Proving the ground-state spin of a seven-site cluster with 10 bonds as a site energy varies

The seven sites have one orbital each, and the 10 bonds are 1–2–3–4–5–6, 1–3, 1–5, 2–5, 3–6 and 5–7. The Hamiltonian is H = −t Σ hᵢⱼ + U Σ nᵢ↑nᵢ↓, where hᵢⱼ = Σσ (c†ᵢσ cⱼσ + h.c.) hops along a bond. Here t = −1 and U = 4, so energies are in units of |t|.

Let H(λ) be this Hamiltonian with the energy of sites 1 and 2 raised by λ. E(S) is the finite model's lowest energy with seven electrons and total spin S. Which spin is lowest at each point of 1 ≤ λ ≤ 4?

Lower bounds are rounded down, intervals where the spin is proved are rounded inwards, and those that contain a crossing outwards. Percentages come from the printed intervals.

Values on a grid prove nothing in between, but each E is a minimum of functions linear in λ, and so is concave. It therefore lies above the chord through any two lower bounds, between their points, and below the straight line ⟨H(λ)⟩ of any one trial state, whose slope is that state's occupation of the shifted sites. The lower bounds below come from verified Cholesky factorizations (the numbers of multiplets are 784 for S = 1/2 and 392 for S = 3/2; 1.4 s in all), and the lines from the lowest state at each point, rounded upwards.

λ | E(1/2) ≥ | line above E(1/2) | E(3/2) ≥ | line above E(3/2) | other spins ≥
1 | −2.1461 | −4.2266 + 2.0806λ | −1.9837 | −3.8083 + 1.8248λ | −1.3042
1.6 | −0.9055 | −4.1934 + 2.0551λ | −0.9108 | −3.7084 + 1.7486λ | −0.2594
2 | −0.1261 | −3.1123 + 1.4932λ | −0.2233 | −3.5979 + 1.6874λ | 0.4073
2.5 | 0.5974 | −2.9092 + 1.4027λ | 0.5986 | −3.3958 + 1.5978λ | 1.2049
2.8 | 1.0109 | −2.7814 + 1.3545λ | 1.0690 | −3.2364 + 1.5377λ | 1.6640
4 | 2.5435 | −2.31 + 1.2135λ | 2.7628 | −2.403 + 1.2915λ | 3.3658

The lines above E(1/2) from λ = 2.8 and 4 meet at λ ≈ 3.34326, at a height of 1.7470. The nearest rival chord, under E(3/2), is at 1.8358 there and clears both ends too, so S = 1/2 on that whole interval. Between λ = 2.5 and 2, the chord under E(3/2) minus the line −2.9092 + 1.4027λ above E(1/2) goes from 0.00105 to −0.1195, which gives S = 1/2 from 2.5 down to 2.496. Between λ = 1.6 and 1, the chord under E(1/2) minus the line −3.7084 + 1.7486λ above E(3/2) goes from 0.00514 to −0.1863, which gives S = 3/2 from 1.6 down to 1.584. The points were chosen one at a time, each near the middle of a long stretch that was still open. Using every interval's chords and the lines from its two ends, they decide this much:

point added | proved | share of the range left open
1 and 4 | S = 1/2 on (1, 1.32) and (3.41, 4) | 70%
2 | S = 1/2 on (1, 1.5) and (3.22, 4); S = 3/2 on (1.71, 2.27) | 39%
2.8 | S = 1/2 on (1, 1.5) and (2.58, 4); S = 3/2 on (1.71, 2.36) | 14%
2.5 | S = 1/2 on (1, 1.5) and (2.5, 4); S = 3/2 on (1.71, 2.49) | 7.3%
1.6 | S = 1/2 on (1, 1.579) and (2.496, 4); S = 3/2 on (1.584, 2.491) | 0.33%

The doublet and the quartet cross somewhere in 1.579 ≤ λ ≤ 1.584. At λ = 1.6 their lines' slopes are 2.0551 and 1.7486, so raising λ favours the quartet. The quartet and the doublet cross somewhere in 2.491 ≤ λ ≤ 2.496. At λ = 2.5 their lines' slopes are 1.5978 and 1.4027, so raising λ favours the doublet.